The lowest π level of charges 2 and −1 at R = 1.5, by local energies

In atomic units and in the 3D continuum, one electron has h = −∇²/2 − 2/r₁ + 1/r₂, with the two centres fixed 1.5 apart. Bound its lowest energy E with angular momentum 1 about the axis.

Final and intermediate bounds are rounded outwards (lower ones down, upper ones up), with their coefficients and those of P rounded in the safe direction. Gaps come from the printed bounds.

1. One centre. Dropping 1/r₂ leaves an atom, whose lowest level here has n = 2: E ≥ −2²/8 = −0.5.

2. Separation. Put ξ = (r₁ + r₂)/1.5, η = (r₂ − r₁)/1.5, x = (1 − η)/2 and ψ = ρe^(iφ)·(ξ + c)^σ·e^(βη − pξ)P(x), with σ = 1.5/(2p) − 2. Then hψ/ψ + 2p²/1.5² = (GP/P − f)/(2r₁r₂), where y = 1/(ξ + c),
f = σ[2pc + σ + 3 − 2(p(c² − 1) + c(σ + 1))y + (σ − 1)(c² − 1)y²] and GP = x(1 − x)(4(p² − β²)P + 4βP′ − P″) + (1 − 2x)((4β − 4.5)P − 2P′).
By Barta's inequality, P > 0 and GP ≥ P·max f prove that h, at angular momentum 1, is at least −2p²/R², with R the distance between the centres. P comes from the power series, and a polynomial is nonnegative on [0, 1] if its coefficients' running sums are. Here ρ and φ are cylindrical coordinates.
At p = 0.46, σ = 1.5/0.92 − 2 ≈ −0.36957, and c = 0.7 gives f ≤ −1.210 + 0.153y − 0.258y² ≤ −1.187 for 0 < y ≤ 1/1.7.
With β = 0.85, P = 1 has GP + 1.187P = 0.087 + 0.1564x + 2.0436x², with running sums 0.087, 0.2434, 2.287.
So E ≥ −2·0.46²/1.5² = −1058/5625 ≥ −0.188089.
At p = 0.432, σ = 1.5/0.864 − 2 ≈ −0.26389, and c = 0.64 gives f ≤ −0.8679 + 0.1141y − 0.1969y² ≤ −0.8513 for 0 < y ≤ 1/1.64.
With β = 0.625, P = 1 − 0.58x has GP + 0.8513P = 0.0113 + 0.080242x + 0.41928632x² − 0.47328232x³, with running sums 0.0113, 0.091542, 0.51082832, 0.037546.
So E ≥ −2·0.432²/1.5² = −0.165888.
At p = 0.4271, σ = 1.5/0.8542 − 2 ≈ −0.24397, and c = 0.63 gives f ≤ −0.80368 + 0.10672y − 0.18303y² ≤ −0.78812 for 0 < y ≤ 1/1.63.
With β = 0.775, P = 1 − 0.306x − 0.144x² has GP + 0.78812P = 0.00012 + 0.00579292x + 0.03184284216x² + 0.21859953768x³ − 0.24088929984x⁴, with running sums 0.00012, 0.00591292, 0.03775576216, 0.25635529984, 0.015466.
So E ≥ −2·0.4271²/1.5² ≥ −0.162147.
At p = 0.4262, σ = 1.5/0.8524 − 2 ≈ −0.24026, and c = 0.62 gives f ≤ −0.79003 + 0.10028y − 0.18344y² ≤ −0.77632 for 0 < y ≤ 1/1.62.
With β = 0.55, P = 1 − 0.762x + 0.092x² + 0.017x³ has GP + 0.77632P = 0.00032 + 0.00122992x + 0.00359733088x² − 0.00213832096x³ + 0.002256068x⁴ + 0.00821804208x⁵, with running sums 0.00032, 0.00154992, 0.00514725088, 0.00300892992, 0.00526499792, 0.01348304.
So E ≥ −2·0.4262²/1.5² ≥ −0.161464.

3. A trial state. Take ρe^(iφ)·e^(−0.47ξ)Y with Y = 1 + 1.1η + 0.5η². The volume element is (ξ² − η²)dξ dη. So for charges Z₁ and Z₂ and a decay rate w in ξ, ⟨h⟩ = 2⟨w²(ξ² − 1) + (1 − η²)Y′²/Y² − R(Z₁ + Z₂)ξ − R(Z₁ − Z₂)η⟩/(R²⟨ξ² − η²⟩), with separate averages over ξ and η. The prefactor is harmonic, so it only changes the weights. The weight (ξ² − 1)e^(−0.94ξ) on ξ > 1 gives ⟨ξ⟩ = 16759/4559 and ⟨ξ²⟩ ≈ 16.64266. Also
Y² = 1 + 2.2η + 2.21η² + 1.1η³ + 0.25η⁴ and (1 − η²)Y′² = 1.21 + 2.2η − 0.21η² − 2.2η³ − η⁴.
The weight (1 − η²)Y² has mean 2561/2625 on |η| < 1, and gives ⟨η⟩ = 935/2561, ⟨η²⟩ = 2107/7683 and ⟨(1 − η²)Y′²/Y²⟩ = 1894/2561. So
⟨h⟩ ≈ 2(0.47²·15.64266 + 0.7395549 − 1.5·3.676025 − 4.5·0.3650918)/(1.5²(16.64266 − 0.2742418)), and ⟨h⟩ ≤ −0.160848.

Result: −0.161464 ≤ E ≤ −0.160848. Relative to the trial state's total binding, 0.160848, the gaps are 211% (one centre), 16.9% (P of degree 0), 3.1% (P of degree 1), 0.81% (P of degree 2) and 0.38% (P of degree 3). Numerical separation gives −0.161235 (uncertified), 0.000229 above the lower bound and 0.000387 below the upper. At p = 0.4262, the best functions of ξ and η would have max f ≈ −0.778371 and min GP/P ≈ −0.774209 (uncertified), where the proof has −0.77632 for both.
With the centres' own energy −2/1.5, the total lies between −1.494798 and −1.494181, at least 0.994181 below the separated limit −1/2.

Second case. One electron has h = −∇²/2 − 2/r₁ + 1/r₂, with the two centres fixed 2.9 apart.

1. One centre. As in the last case.

2. Separation. Put ξ = (r₁ + r₂)/2.9, η = (r₂ − r₁)/2.9, x = (1 − η)/2 and ψ = ρe^(iφ)·(ξ + c)^σ·e^(βη − pξ)P(x), with σ = 2.9/(2p) − 2. Then hψ/ψ + 2p²/2.9² = (GP/P − f)/(2r₁r₂), where y = 1/(ξ + c),
f = σ[2pc + σ + 3 − 2(p(c² − 1) + c(σ + 1))y + (σ − 1)(c² − 1)y²] and GP = x(1 − x)(4(p² − β²)P + 4βP′ − P″) + (1 − 2x)((4β − 8.7)P − 2P′).
At p = 1.07, σ = 2.9/2.14 − 2 ≈ −0.64486, and c = 0.9 gives f ≤ −2.760 + 0.151y − 0.201y² ≤ −2.731 for 0 < y ≤ 1/1.9.
With β = 1.5, P = 1 has GP + 2.731P = 0.031 + 0.9796x + 4.4204x², with running sums 0.031, 1.0106, 5.431.
So E ≥ −2·1.07²/2.9² ≥ −0.272272.
At p = 0.999, σ = 2.9/1.998 − 2 ≈ −0.54855, and c = 0.87 gives f ≤ −2.2982 + 0.1645y − 0.2065y² ≤ −2.2654 for 0 < y ≤ 1/1.87.
With β = 1.5, P = 1 − 0.22x − 0.29x² has GP + 2.2654P = 0.0054 + 0.027616x − 0.01221088x² + 2.26455972x³ − 1.45231884x⁴, with running sums 0.0054, 0.033016, 0.02080512, 2.28536484, 0.833046.
So E ≥ −2·0.999²/2.9² ≥ −0.237337.
At p = 0.993, σ = 2.9/1.986 − 2 ≈ −0.53978, and c = 0.86 gives f ≤ −2.2498 + 0.1482y − 0.2164y² ≤ −2.2244 for 0 < y ≤ 1/1.86.
With β = 1.2, P = 1 − 0.838x + 0.002x² + 0.071x³ has GP + 2.2244P = 0.0004 + 0.0019488x + 0.007296552x² + 0.65255704x³ − 0.593890476x⁴ + 0.128922084x⁵, with running sums 0.0004, 0.0023488, 0.009645352, 0.662202392, 0.068311916, 0.197234.
So E ≥ −2·0.993²/2.9² ≥ −0.234495.
At p = 0.9904, σ = 2.9/1.9808 − 2 ≈ −0.53595, and c = 0.86 gives f ≤ −2.23357 + 0.15134y − 0.21435y² ≤ −2.20685 for 0 < y ≤ 1/1.86.
With β = 1.2, P = 1 − 0.8466x − 0.0089x² + 0.0576x³ + 0.0123x⁴ has GP + 2.20685P = 0.00005 + 0.00030943x + 0.000783184376x² + 0.000356009728x³ + 0.05745156956x⁴ − 0.057029659392x⁵ + 0.022588105728x⁶, with running sums 0.00005, 0.00035943, 0.001142614376, 0.001498624104, 0.058950193664, 0.001920534272, 0.02450864.
So E ≥ −2·0.9904²/2.9² ≥ −0.233269.

3. A trial state. Take ρe^(iφ)·e^(−1.14ξ)Y with Y = 1 + 2.2η + 1.6η². The weight (ξ² − 1)e^(−2.28ξ) on ξ > 1 gives ⟨ξ⟩ = 3133/1558 and ⟨ξ²⟩ ≈ 4.527915. Also
Y² = 1 + 4.4η + 8.04η² + 7.04η³ + 2.56η⁴ and (1 − η²)Y′² = 4.84 + 14.08η + 5.4η² − 14.08η³ − 10.24η⁴.
The weight (1 − η²)Y² has mean 4948/2625 on |η| < 1, and gives ⟨η⟩ = 649/1237, ⟨η²⟩ = 1327/3711 and ⟨(1 − η²)Y′²/Y²⟩ = 2206/1237. So
⟨h⟩ ≈ 2(1.14²·3.527915 + 1.783347 − 2.9·2.010911 − 8.7·0.5246564)/(2.9²(4.527915 − 0.3575856)), and ⟨h⟩ ≤ −0.229691.

Result: −0.233269 ≤ E ≤ −0.229691. Relative to the trial state's total binding, 0.229691, the gaps are 118% (one centre), 18.5% (P of degree 0), 3.3% (P of degree 2), 2.1% (P of degree 3) and 1.6% (P of degree 4). Numerical separation gives −0.233121 (uncertified). At p = 0.9904, the best functions of ξ and η would have max f ≈ −2.208208 and min GP/P ≈ −2.205690 (uncertified), where the proof has −2.20685 for both.
With the centres' own energy −2/2.9, the total lies between −0.922925 and −0.919346, at least 0.419346 below the separated limit −1/2.